A one-dimensional mixture of three Bose gases with contact repulsion

Spinless particles fill an infinite line, with ħ = 1, total density 1 and pair potentials λc δ(x − x′). We bound the ground-state energy per particle, E, at λ = 0.05, 0.1, 1 and 10.

Species | Density | Mass | c with A | c with B | c with C
A (boson) | 0.3 | 1 | 3 | 1 | 2
B (boson) | 0.6 | 2 | 1 | 6 | 1
C (boson) | 0.1 | 2 | 2 | 1 | 3

Bounds on E and e(γ) are rounded outwards (lower ones down, upper ones up). Gaps come from the printed numbers.

A Lieb–Liniger gas of density n, inverse mass μ and coupling g has the energy density μn³e(γ)/2, with γ = g/(μn). Here e rises from γ at weak coupling to π²/3, and is enclosed from its integral equation, at the unrounded γ. The lowest state of any symmetry is bosonic, so this is a lower bound for any set of species that share μ and g. Split H into such pieces, where the μ's of those that hold a species add to at most its 1/mass, and the g's of those that hold a pair to at most its λc. The pieces' energies add to a lower bound.

λ | Piece | n | μ | g | γ | e(γ) ≥ | Energy
0.05 | ABC | 1 | 0.13 | 0.05 | 0.385 | 0.29289 | 0.019038
0.05 | AC | 0.4 | 0.33 | 0.05 | 0.379 | 0.28906 | 0.003052
0.05 | A | 0.3 | 0.54 | 0.05 | 0.309 | 0.24200 | 0.001764
0.05 | B | 0.6 | 0.37 | 0.25 | 1.13 | 0.69938 | 0.027947
0.05 | C | 0.1 | 0.04 | 0.05 | 12.5 | 2.4610 | 0.000049
So E ≥ 0.05185.
0.1 | ABC | 1 | 0.14 | 0.1 | 0.714 | 0.4906 | 0.03434
0.1 | AC | 0.4 | 0.36 | 0.1 | 0.694 | 0.4796 | 0.00552
0.1 | A | 0.3 | 0.5 | 0.1 | 0.667 | 0.4640 | 0.00313
0.1 | B | 0.6 | 0.36 | 0.5 | 2.31 | 1.154 | 0.04487
So E ≥ 0.0878. Unused coupling: CC 0.1.
1 | ABC | 1 | 0.28 | 1 | 3.57 | 1.491 | 0.2087
1 | AC | 0.4 | 0.215 | 0.956 | 11.1 | 2.383 | 0.0164
1 | A | 0.3 | 0.505 | 1.044 | 6.89 | 2.029 | 0.0138
1 | B | 0.6 | 0.22 | 5 | 37.9 | 2.969 | 0.0705
1 | C | 0.1 | 0.005 | 1.044 | 2090 | 3.283 | 8×10⁻⁶
So E ≥ 0.309. Unused coupling: AC 0.044.
10 | ABC | 1 | 0.5 | 10 | 20.0 | 2.724 | 0.6810
10 | A | 0.3 | 0.5 | 20 | 133 | 3.193 | 0.0216
So E ≥ 0.702. Unused coupling: AC 10, BB 50, CC 20.

From above, a group of species shares one Lieb–Liniger wavefunction, with μ averaged over its particles and g over its pairs. Groups that overlap are independent, and add the mean field λc n n′ for each two of their species. Separate domains divide the line; n is then the density inside one, and its energy is weighted by its share.

λ | Group | Domain (share) | n | μ | g | γ | e(γ) ≤ | Energy
0.05 | AC | 1 (1) | 0.4 | 0.875 | 0.13125 | 0.375 | 0.2866 | 0.008025
0.05 | B | 1 (1) | 0.6 | 0.5 | 0.3 | 1.00 | 0.6393 | 0.034522
Mean field adds 0.012000, so E ≤ 0.05455.
0.1 | AC | 1 (1) | 0.4 | 0.875 | 0.2625 | 0.750 | 0.5103 | 0.01429
0.1 | B | 1 (1) | 0.6 | 0.5 | 0.6 | 2.00 | 1.051 | 0.05675
Mean field adds 0.02400, so E ≤ 0.0951.
1 | AC | 1 (1) | 0.4 | 0.875 | 2.625 | 7.50 | 2.097 | 0.0587
1 | B | 1 (1) | 0.6 | 0.5 | 6 | 20.0 | 2.725 | 0.1472
Mean field adds 0.2400, so E ≤ 0.446.
10 | A | 1 (0.34) | 15/17 | 1 | 30 | 34.0 | 2.936 | 0.3429
10 | BC | 2 (0.66) | 35/33 | 0.5 | 330/7 | 88.9 | 3.147 | 0.6195
So E ≤ 0.963.

Method | λ = 0.05 | λ = 0.1 | λ = 1 | λ = 10
E ≥, pieces of one species (0.02 s per λ) | 0.03979 | 0.0658 | 0.179 | 0.217
E ≥, pieces of up to two species (0.05 s) | 0.05115 | 0.0859 | 0.281 | 0.555
E ≥, pieces of up to three species (0.06 s) | 0.05185 | 0.0878 | 0.309 | 0.702
E ≤, all independent | 0.05480 | 0.0959 | 0.480 | 3.218
E ≤, one group | 0.06192 | 0.1131 | 0.559 | 0.985
E ≤, all apart | 0.08679 | 0.1529 | 0.615 | 0.966
E ≤, best grouping | 0.05455 | 0.0951 | 0.446 | 0.963
best gap/upper bound | 4.9% | 7.7% | 31% | 27%